Casimir bounds for Ni₄Cu₄ as an 8-site fragment of the face-centred cubic lattice

Sites 1, 2, 7, 8 are Ni²⁺ (s = 1); sites 3, 4, 5, 6 are Cu²⁺ (s = 1/2). H = Σ J Sᵢ·Sⱼ over 13 bonds (model values, cm⁻¹):
J = 100 on 3–4, 3–5, 3–6, 4–5, 4–6, 5–6
J = 60 on 1–3, 2–4, 5–7, 6–8
J = 40 on 5–8, 6–7
J = 10 on 7–8
Bound E₀, the lowest of its 1296 energies, by splitting H into solvable pieces.

Bounds are rounded outwards (lower ones down, upper ones up). Gaps, the slack and its shares come from the printed numbers.

If H is a sum of pieces, E₀ is at least the sum of their lowest eigenvalues. S(A) sums the spins on the sites A, so S(A)² = Σ s(s+1) + 2Σ Sᵢ·Sⱼ. Two such spins of sizes a and b, coupled to c (written a ⊗ b → c), have S(A)·S(B) = [c(c+1) − a(a+1) − b(b+1)]/2. Images are under the 4 symmetries generated by (5 6)(7 8) and (1 2)(3 4).

Minimizing each bond, E₀ ≥ −4×60×(1/2)×(1 + 1) − 6×100×(1/2)×(1/2 + 1) − 2×40×(1/2)×(1 + 1) − 10×1×(1 + 1) = −790. That would need S₅·S(3,4,6,7,8) = −3×0.75 − 2×1 = −4.25, below its minimum −2.25.

A star is a site with some of its neighbours. A linear program shares the couplings among stars:
  50 S₃·S(1,4,5,6) ≥ −50×(1/2)×(5/2 + 1) = −87.5; likewise S₄·S(2,3,5,6)
  20 S₅·S(3,4,6,7) ≥ −20×(1/2)×(5/2 + 1) = −35; likewise S₆·S(3,4,5,8)
  5 S₅·S(3,4,7,8) ≥ −5×(1/2)×(3 + 1) = −10; likewise S₆·S(3,4,7,8)
  15 S₅·S(3,6,7,8) ≥ −15×(1/2)×(3 + 1) = −30; likewise S₅·S(4,6,7,8), S₆·S(3,5,7,8) and S₆·S(4,5,7,8)
  10 S₃·S(1,5,6) ≥ −10×(1/2)×(2 + 1) = −15; likewise S₄·S(2,5,6)
  5 S₇·S(5,6,8) ≥ −5×1×(2 + 1) = −15; likewise S₈·S(5,6,7)
Pairs in several pieces get their full J: 50 + 10 = 60 on 1–3; 2×50 = 100 on 3–4; 50 + 20 + 15 + 10 + 5 = 100 on 3–5; 2×20 + 4×15 = 100 on 5–6; 20 + 2×15 + 2×5 = 60 on 5–7; 2×15 + 2×5 = 40 on 5–8; 2×5 = 10 on 7–8 (and pairs equivalent by symmetry). So E₀ ≥ −2×87.5 − 2×35 − 2×10 − 4×30 − 2×15 − 2×15 = −445. No weights do better: ⟨Sᵢ·Sⱼ⟩ = −1 on 1–3, 2–4, 5–7, 6–8; −0.25 on 3–4, 3–5, 3–6, 4–5, 4–6, 5–6; −0.5 on 5–8, 6–7; −1.5 on 7–8 obeys all such inequalities at this energy. But it makes S(5,6,7,8)² = 5.5 + 2×(−0.25 − 2×1 − 2×0.5 − 1.5) = −4, below its minimum 0.

Adding triangles and tetrahedra:
  35 S₃·S(1,5,6) ≥ −35×(1/2)×(2 + 1) = −52.5; likewise S₄·S(2,5,6)
  25 S(3,4,5,6)² ≥ 0
  15 S₅·S(3,7,8) ≥ −15×(1/2)×(5/2 + 1) = −26.25; likewise S₅·S(4,7,8), S₆·S(3,7,8) and S₆·S(4,7,8)
  5 S(5,6,7,8)² ≥ 0
  25 S₃·S(1,4) ≥ −25×(1/2)×(3/2 + 1) = −31.25; likewise S₄·S(2,3)
  20 S₅·S(6,7) ≥ −20×(1/2)×(3/2 + 1) = −25; likewise S₆·S(5,8)
Pairs in several pieces get their full J: 35 + 25 = 60 on 1–3; 50 + 2×25 = 100 on 3–4; 50 + 35 + 15 = 100 on 3–5; 50 + 2×20 + 10 = 100 on 5–6; 20 + 2×15 + 10 = 60 on 5–7; 2×15 + 10 = 40 on 5–8 (and pairs equivalent by symmetry). Subtract the squares' s(s+1) terms, 110×0.75 + 10×2 = 102.5. So E₀ ≥ −2×52.5 − 4×26.25 − 2×31.25 − 2×25 − 102.5 = −425. Bicliques such as S(5,6)·S(3,4,7,8) gain nothing.

S(A)², S(B)² and S(A)·S(B) commute, so mixed pieces are solvable too, bonded or not:
  40 S(5,6)·S(3,4,7,8) + 42.8 S(5,6)² + 6.2 S(3,4,7,8)² is least at 1 ⊗ 3 → 2: 40×(−4) + 42.8×2 + 6.2×12 = 0
  24 S₃·S(1,4,5,6) + 2.4 S(1,4,5,6)² is least at 1/2 ⊗ 5/2 → 2: 24×(−1.75) + 2.4×8.75 = −21 [2 images]
  −1.2 S₁·S(4,5,6) + 0.4 S(4,5,6)² is least at 1 ⊗ 3/2 → 5/2: −1.2×1.5 + 0.4×3.75 = −0.3 [2 images]
  −7.2 S(1,2)·S(5,6) + 1.8 S(1,2)² + 1.6 S(5,6)² is least at 2 ⊗ 1 → 3: −7.2×2 + 1.8×6 + 1.6×2 = −0.4
  −3.6 S(1,3)·S(2,4) + 7.2 S(1,3)² + 7.2 S(2,4)² is least at 1/2 ⊗ 1/2 → 1: −3.6×0.25 + 7.2×0.75 + 7.2×0.75 = 9.9
  −17 S(3,4)·S(7,8) + 17 S(3,4)² − 1.2 S(7,8)² is least at 1 ⊗ 2 → 3: −17×2 + 17×2 − 1.2×6 = −7.2
  19.6 S₅·S(3,4,7) + 2.3 S(3,4,7)² is least at 1/2 ⊗ 2 → 3/2: 19.6×(−1.5) + 2.3×6 = −15.6 [2 images]
  10.8 S₃·S(1,5) + 1.8 S(1,5)² is least at 1/2 ⊗ 3/2 → 1: 10.8×(−1.25) + 1.8×3.75 = −6.75 [4 images]
  0.4 S₅·S₇ ≥ −0.4×(1/2)×(1 + 1) = −0.4; likewise S₆·S₈
Pairs in several pieces get their full J: 3.6 − 3.6 = 0 on 1–2; 24 + 14.4 + 2×10.8 = 60 on 1–3; 4.8 − 1.2 − 3.6 = 0 on 1–4; 4.8 + 3.6 − 1.2 − 7.2 = 0 on 1–5; 34 + 2×24 + 12.4 + 2×4.6 − 3.6 = 100 on 3–4; 40 + 24 + 19.6 + 10.8 + 4.8 + 0.8 = 100 on 3–5; 12.4 + 4.6 − 17 = 0 on 3–7; 85.6 + 2×4.8 + 3.2 + 2×0.8 = 100 on 5–6; 40 + 19.6 + 0.4 = 60 on 5–7; 12.4 − 2.4 = 10 on 7–8 (and pairs equivalent by symmetry). Subtract the squares' s(s+1) terms, 182.8×0.75 + 44.6×2 = 226.3. So E₀ ≥ −2×21 − 2×0.3 − 0.4 + 9.9 − 7.2 − 2×15.6 − 4×6.75 − 2×0.4 − 226.3 = −325.6.

Any state's mean energy bounds E₀ from above. A collinear state with 3, 4, 7, 8 down frustrates 3–4, 5–6, 7–8 and gives −4×30 − 4×25 − 2×20 + 10 + 2×25 = −200. In a coupled state Sᵢ acts as gᵢS(A) (projection theorem), with g = 1 at first. Joining A to B adds the energy K times the product S(A)·S(B), where K = Σ J gᵢgⱼ over the bonds between them:
  Align S(1,5) to 3/2: g = 1/3 for s = 1/2 and 2/3 for s = 1.
  Align S(2,6) to 3/2: g = 1/3 for s = 1/2 and 2/3 for s = 1.
  Align S(7,8) to 2: g = 1/2, inner bonds 10×1 = 10.
  S(2,6) with S₄, 3/2 ⊗ 1/2 → 1: product (2 − 3.75 − 0.75)/2 = −1.25, K = 60×(2/3) + 100×(1/3) = 220/3, energy −275/3; g scales by (3.75 − 1.25)/2 = 5/4 and −1/4.
  S(2,4,6) with S(7,8), 1 ⊗ 2 → 1: product (2 − 2 − 6)/2 = −3, K = 40×(5/12)×(1/2) + 60×(5/12)×(1/2) = 125/6, energy −62.5; g scales by (2 − 3)/2 = −1/2 and 3/2.
  S(2,4,6,7,8) with S₃, 1 ⊗ 1/2 → 3/2: product (3.75 − 2 − 0.75)/2 = 0.5, K = 100×(1/8) + 100×(−5/24) = −25/3, energy −25/6; g scales by (2 + 0.5)/3.75 = 2/3 and 1/3.
  S(1,5) with S(2,3,4,6,7,8), 3/2 ⊗ 3/2 → 0: product (0 − 3.75 − 3.75)/2 = −3.75, K = 60×(1/3)×(2/3) + 100×(1/3)×(1/3) + 100×(1/12)×(1/3) + 100×(−5/36)×(1/3) + 60×(1/3)×(1/2) + 40×(1/3)×(1/2) = 1060/27, energy −1325/9.
So E₀ ≤ 10 − 275/3 − 62.5 − 25/6 − 1325/9 = −2660/9, with S = 0.

method | certified E₀ | relative gap to −312.12
13 bonds | ≥ −790.00 | 153%
+ 82 stars | ≥ −445.00 | 43%
+ 10 triangles and tetrahedra | ≥ −425.00 | 36%
+ 15 bicliques | ≥ −425.00 | 36%
16 pieces as above | ≥ −325.60 | 4.3%
best mixed pieces found (0.1 s) | ≥ −324.67 | 4.0%
SDP, ⟨O†O⟩ ≥ 0 for O linear in the spins (12 moments, <0.1 s) | ≥ −521.92 | 67%
SDP, O quadratic (107 moments, 0.1 s) | ≥ −313.84 | 0.55%
collinear | ≤ −200.00 | 36%
coupled | ≤ −295.55 | 5.3%
diagonalization (blocks ≤ 76, <0.1 s) | −312.13 to −312.12 | 0

Uncertified ⟨Sᵢ·Sⱼ⟩, averaged over images, in the ground state (coupled state in brackets): −0.879 (−0.833) on 1–3, 0.074 (0.063) on 3–4, −0.272 (−0.260) on 3–5, 0.222 (0.174) on 5–6, −0.793 (−0.625) on 5–7, −0.519 (−0.625) on 5–8, 0.944 (1.000) on 7–8. The last split's slack, −312.12 + 325.6 = 13.48, divides among its pieces by how far their means in that state (from unrounded correlations) exceed their minima:
piece | mean | minimum | share with images
10.8 S₃·S(1,5) + 1.8 S(1,5)² | −5.90 | −6.75 | 25%
−3.6 S(1,3)·S(2,4) + 7.2 S(1,3)² + 7.2 S(2,4)² | 13.2 | 9.9 | 24%
19.6 S₅·S(3,4,7) + 2.3 S(3,4,7)² | −14.13 | −15.6 | 22%
40 S(5,6)·S(3,4,7,8) + 42.8 S(5,6)² + 6.2 S(3,4,7,8)² | 1.3 | 0 | 10%
24 S₃·S(1,4,5,6) + 2.4 S(1,4,5,6)² | −20.49 | −21 | 8%
−17 S(3,4)·S(7,8) + 17 S(3,4)² − 1.2 S(7,8)² | −6.38 | −7.2 | 6%
−7.2 S(1,2)·S(5,6) + 1.8 S(1,2)² + 1.6 S(5,6)² | −0.15 | −0.4 | 2%
−1.2 S₁·S(4,5,6) + 0.4 S(4,5,6)² | −0.18 | −0.3 | 2%
0.4 S₅·S₇ | −0.317 | −0.4 | 1%

Diagonalization finds S = 0 for the ground state. It puts other total spins, led by 1, above −305.24, so at least 6.88 cm⁻¹ higher.